Stability against breakup of charges (−1, −2, +3, −1) of masses (3, 2, 1.5, 1) in a plane

Four point charges move in a continuous plane, with H = Σ pᵢ²/2mᵢ + Σᵢ<ⱼ qᵢqⱼ/rᵢⱼ and ħ = 1. Particles 1 to 4 have charges −1, −2, +3, −1 and masses 3, 2, 1.5, 1. E is the bottom of the spectrum, at zero total momentum. Labels such as 13 name groups of particles. Is there a bound state, and by how much?

All bounds are rounded outwards (lower ones down, upper ones up). Percentages come from the printed numbers and, except the first trial function's, are rounded down.

By the HVZ theorem the continuum starts at the lowest breakup into two fragments. A trial energy proves binding only against lower bounds on those. A fragment with no attraction counts as 0, and a pair with attraction −g/r and ν = 1/mᵢ + 1/mⱼ has −2g²/ν. Triples are bounded below by a verified local energy (Barta) or by their pairs. Upper bounds come from Gaussians or from their own breakups. Rounded outwards:
13: g = 3, ν = 1, energy −18
23: g = 6, ν = 7/6, energy [−61.7143, −61.7142]
34: g = 3, ν = 5/3, energy −10.8
123: [−66.7469, −66.3076], at least 7.4% below its pair 23
134: [−24.7599, −24.6830], at least 37% below its pair 13
234: [−63.8829, −63.5717], at least 3.0% below its pair 23

The breakups are:
fragments | their charges | energy
123 + 4 | 0, −1 | [−66.7469, −66.3076]
234 + 1 | 0, −1 | [−63.8829, −63.5717]
14 + 23 | −2, +1 | [−61.7143, −61.7142]
134 + 2 | +1, −2 | [−24.7599, −24.6830]
13 + 24 | +2, −3 | −18
12 + 34 | −3, +2 | −10.8
124 + 3 | −4, +3 | 0
The lowest is 123 + 4.

A first trial function is exp(−Σ aᵢⱼrᵢⱼ²), with a₁₃ = 2.0, a₂₃ = 41, a₃₄ = 0.034 and the rest zero. Its kinetic energy is Σaν ≈ (2.0 × 1 + 41 × 7/6 + 0.034 × 5/3) ≈ 49.9. Each ⟨1/r⟩ is √(2π/Ω), where Ω is the pair's resistance in a network of conductances aᵢⱼ: Ω₁₂ = 0.5244, Ω₁₃ = 0.5000, Ω₁₄ = 29.91, Ω₂₃ = 0.02439, Ω₂₄ = 29.44, Ω₃₄ = 29.41. The potential energy is 2 × 3.461 − 3 × 3.545 + 0.4583 − 6 × 16.05 + 2 × 0.4620 − 3 × 0.4622 ≈ −100.0. The total, about −50.1, is 25% short of −66.7469.

Sums of such Gaussians, with every aᵢⱼ locally optimized as a random search adds terms, under a growing cap on their widths, give in ball arithmetic the upper bounds U. Margins are relative, and rounded down.
Gaussians | U | margin below −66.7469 | below −66.3076 (no proof) | seconds
1 | −50.91 | −23.8% | −23.3% | 0.07
3 | −63.34 | −5.11% | −4.48% | 0.2
8 | −65.71 | −1.56% | −0.902% | 0.6
20 | −66.2702 | −0.715% | −0.0565% | 1.2
60 | −66.3089 | −0.657% | 0.00196% | 2.3
200 | −66.3114 | −0.653% | 0.00573% | 8.3

The best U is 0.0038 below the fragments' own upper bound, but two upper bounds prove nothing. Binding stays unproved until 123 + 4 can be shown to lie above −66.3114. A separate splitting of H into triples gives E ≥ −67.29, so the binding energy is at most 0.983.

In the last trial state (⟨1/r⟩ is rounded so as to raise the energy, and ⟨r⟩ is uncertified):
pairs | qᵢqⱼ | ⟨1/r⟩ | ⟨r⟩ | ⟨r⟩ of the pair alone
12 | +2 | 6.5075 | 0.265 | –
13 | −3 | 8.2441 | 0.253 | 0.167
14 | +1 | 0.23845 | 10.6 | –
23 | −6 | 20.145 | 0.100 | 0.0972
24 | +2 | 0.25133 | 10.6 | –
34 | −3 | 0.25751 | 10.6 | 0.278